Weighted clusters for the spin-1/2 XY model on a six-coordinated tetragonal net, J = (−1, −1), Δ = 0

Spins 1/2 sit on an infinite six-coordinated tetragonal net. Its 3D cell has two sites (A1, A2), and A2(0,1,0) is A2 shifted by (0,1,0) cells. Each cell's six bonds form two symmetry classes:
class 1, J₁ = −1: A1–A2, A1–A2(0,1,0), A1–A2(0,0,−1), A1–A2(−1,0,−1) (making a connected net)
class 2, J₂ = −1: A1–A1(1,1,0), A2–A2(1,−1,0) (making chains)
H = Σ J (SˣᵢSˣⱼ + SʸᵢSʸⱼ + Δ SᶻᵢSᶻⱼ) counts each bond once, with Δ = 0 and ħ = 1. Bound the ground-state energy per site, e.

Bounds are rounded outwards (lower ones down, upper ones up). Unless stated otherwise, gaps and percentages come from the printed numbers.

Let t₁, t₂ be the means of ⟨SˣSˣ + SʸSʸ⟩ over each class and z₁, z₂ those of ⟨SᶻSᶻ⟩ over each class. Then e = −2t₁ − t₂. One bond splits by its total Sᶻ, with levels −0.5, 0.5, 0. Term by term, e ≥ −3 × 0.5 = −1.5000.

Any state bounds e from above. These repeat a unit along the given cell vectors, perhaps with commuting or disjoint gates on top, so that interval arithmetic can evaluate them on the infinite lattice.
optimized unit | repeated by | e ≤
two unentangled spins | (1,0,0) (0,1,0) (0,0,1) | −0.75 + 10⁻⁶
two spins with 6 commuting gates exp(−iθSᶻSᶻ), one a bond, in local axes | (1,0,0) (0,1,0) (0,0,1) | −0.7864
one 16-site cluster | (2,−1,1) (1,2,0) (1,−1,−1) | −0.7690
one 16-site cluster joined by four 4-site gates | (2,1,1) (1,−2,−1) (0,1,−1) | −0.7784

For Anderson's cluster bound, spread one cell's total couplings, −4 for t₁, −2 for t₂, 0 for z₁ and 0 for z₂, over the matching terms in a cluster, to make an operator W. Averaged over its symmetry copies, ⟨W⟩ = 2e in the ground state, so e ≥ λ/2 for its lowest eigenvalue λ. The weights can be tuned, and other terms added with weights that cancel over equivalent places, since neither changes that average. These are six of 47 clusters tried with tuned weights, each the best trade-off of bound and simplicity in its size range, except V, picked as a weaker contrast:
I, A1 with four of its six neighbours: A1, A2(−1,0,−1), A2, A2(0,0,−1), A1(−1,−1,0)
II, A1 with its six neighbours: A1, A1(1,1,0), A1(−1,−1,0), A2, A2(0,1,0), A2(0,0,−1), A2(−1,0,−1)
III, a pentagon with four of its 20 neighbours: A1, A2, A1(0,−1,0), A1(1,0,0), A2(0,0,−1), A2(0,1,0), A2(−1,0,−1), A1(1,1,0), A1(−1,−1,0)
IV, a pentagon with six of its 20 neighbours: A1, A2, A1(0,−1,0), A1(1,0,0), A2(0,0,−1), A2(1,0,0), A2(0,−1,−1), A2(0,1,0), A2(−1,0,−1), A1(1,1,0), A1(−1,−1,0)
V, a class-2 bond with four of its ten neighbours and six further sites: A1, A1(1,1,0), A2(0,1,0), A2(0,0,−1), A2(1,1,0), A2(0,1,−1), A1(1,0,0), A1(0,1,0), A2(1,0,0), A2(1,0,−1), A2(0,2,0), A2(−1,1,−1)
VI, a pentagon with eight of its 20 neighbours and one further site: A1, A2, A1(0,−1,0), A1(1,0,0), A2(0,0,−1), A2(1,0,0), A2(0,−1,−1), A1(1,−1,0), A2(0,1,0), A2(−1,0,−1), A2(1,1,0), A2(−1,−1,−1), A1(1,1,0), A1(−1,−1,0)

The table has certified lower bounds on e, with the number of free weights in brackets. The gap is from a row's best bound to the best trial state's energy, relative to that energy's magnitude, 0.7864.
cluster | sites | bonds by class | equal weights | tuned weights | added pair terms | added four-site terms | gap | seconds
I | 5 | 3+1 | −0.9244 | −0.9244 (4) | −0.9244 (6) | −0.9244 (9) | 18% | 0.1
II | 7 | 4+2 | −0.8661 | none free | none free | none free | 10% | 0.1
III | 9 | 6+3 | −0.8918 | −0.8577 (6) | −0.8478 (20) | not run | 7.8% | 0.7
IV | 11 | 8+5 | −0.8821 | −0.8509 (10) | −0.8362 (36) | not run | 6.3% | 2
V | 12 | 12+5 | −0.8882 | −0.8810 (6) | −0.8731 (18) | not run | 11% | 3
VI | 14 | 14+5 | −0.8772 | −0.8466 (16) | −0.8282 (64) | not run | 5.3% | 29
On VI, tuned weights close 34% of the gap from −0.8772 and added pair terms 20%. The 11 sites of IV beat the 12 of V by 0.0369.

Number the sites of IV from 1 to 11. Each row's terms share its weight evenly.
for | terms | equal weight | mean in a ground state of that W | tuned weight
t₁ | 1–2, 1–5 | −1 | 0.270 | −1.8
t₁ | 1–8, 1–9 | −1 | 0.267 | −1.8
t₁ | 2–3, 4–5 | −1 | 0.325 | −0.6
t₁ | 3–7, 4–6 | −1 | 0.307 | 0.2
t₂ | 1–10, 1–11 | −0.8 | 0.283 | −1.3
t₂ | 3–4 | −0.4 | 0.246 | 0
t₂ | 6–8, 7–9 | −0.8 | 0.338 | −0.7
z₁ | 1–2, 1–5 | 0 | −0.040 | 0
z₁ | 1–8, 1–9 | 0 | −0.040 | 0.1
z₁ | 2–3, 4–5 | 0 | −0.088 | −0.4
z₁ | 3–7, 4–6 | 0 | −0.080 | 0.3
z₂ | 1–10, 1–11 | 0 | −0.042 | 0.5
z₂ | 3–4 | 0 | −0.039 | 0
z₂ | 6–8, 7–9 | 0 | −0.101 | −0.5
Equal weights let t₁ be 0.267 on 1–8 but 0.325 on the equivalent 2–3. Tuning gives these two terms the weights −0.90 and −0.30, and both means become 0.282 in a mixture of the tuned W's lowest states. For total Sᶻ = 1/2, 3/2, 5/2, 7/2, 9/2, W's lowest levels are −1.7021, −1.6618, −1.5761, −1.4266, −1.1589, and no other sector goes below the least of them. With these rounded weights, interval Cholesky factorization proves W ≥ −1.7022, so e ≥ −0.8511. The table's −0.8509 comes from a separate certificate, with the weights tuned to seven decimals.

That optimum still tells apart operators that the lattice makes equivalent. Added terms equalize the sets (a), (b) and (c) in turn, each the best of up to four tried, using nine of the 26 further free weights.
set | added terms | mean just before its turn | weight
(a) | SˣSˣ + SʸSʸ on 1–6, 1–7 | 0.233 | −0.87
(a) | SˣSˣ + SʸSʸ on 2–4, 3–5 | 0.257 | 0.28
(a) | SˣSˣ + SʸSʸ on 2–11, 5–10 | 0.271 | 0.18
(a) | SˣSˣ + SʸSʸ on 3–6, 4–7 | 0.246 | 0.13
(a) | SˣSˣ + SʸSʸ on 3–9, 4–8 | 0.254 | 0.14
(a) | SˣSˣ + SʸSʸ on 8–10, 9–11 | 0.271 | 0.14
(b) | SˣSˣ + SʸSʸ on 1–3, 1–4 | 0.235 | −0.66
(b) | SˣSˣ + SʸSʸ on 2–6, 5–7 | 0.262 | 0.16
(b) | SˣSˣ + SʸSʸ on 2–8, 5–9 | 0.270 | 0.31
(b) | SˣSˣ + SʸSʸ on 3–11, 4–10 | 0.249 | 0.19
(c) | SˣSˣ + SʸSʸ on 3–8, 4–9 | 0.257 | −0.06
(c) | SˣSˣ + SʸSʸ on 6–10, 7–11 | 0.273 | 0.06
The 14 earlier weights are now −2.01, −1.49, −0.55, 0.05, −1.48, −0.78, 0.26, −0.11, 0.41, −0.43, 0.13, 0.48, −0.76, 0.28. With this rounding, W ≥ −1.6779, so e ≥ −0.8390, a gain of 0.0121. With unrounded weights, the three steps bring 59%, 39% and 2% of the gain. The table's −0.8362 comes from a separate certificate, with all 36 free weights tuned to seven decimals.

The best lower bound is the table's entry for VI with added pair terms, whose certificate isn't printed. So −0.8282 ≤ e ≤ −0.7864, which is 0.0364 to 0.0782 below the unentangled state's −0.75. Quantum Monte Carlo on 1200 sites at temperature 1/40 gives an uncertified −0.7897 ± 0.0002, 92% of the way from the lower bound to the upper.
uncertified mean | optimum of cluster VI | best trial state | difference × coefficient in e
t₁ | 0.2763 | 0.2621 | 0.0284
t₂ | 0.2754 | 0.2621 | 0.0133
z₁ | −0.0326 | −0.0236 | 0.0000
z₂ | −0.0320 | −0.0236 | 0.0000
The last column adds up to 0.0417, which differs from cluster VI's gap of 0.0418 owing to rounding.

Retuning cluster IV, without added terms, at other values of Δ gives these bounds, beside its uncertified means:
Δ | e ≥ | t₁ | t₂ | z₁ | z₂
−0.6 | −0.9340 | 0.28 | 0.28 | −0.05 | −0.05
−0.4 | −0.9049 | 0.28 | 0.28 | −0.05 | −0.05
−0.2 | −0.8772 | 0.28 | 0.29 | −0.04 | −0.05
0.2 | −0.8264 | 0.28 | 0.29 | −0.04 | −0.04
0.4 | −0.8038 | 0.28 | 0.28 | −0.04 | −0.04
0.8 | −0.7652 | 0.28 | 0.28 | −0.03 | −0.03
Used as a trial state at another Δ, the original ground state has energy e + (−2z₁ − z₂)(Δ), which can't be below that row's bound. Since e ≤ −0.7864, Δ = 0.8 gives 2z₁ + z₂ ≤ (−0.7652 + 0.7864)/(−0.8) ≤ −0.026 and Δ = −0.6 gives 2z₁ + z₂ ≥ (−0.9340 + 0.7864)/0.6 ≥ −0.246.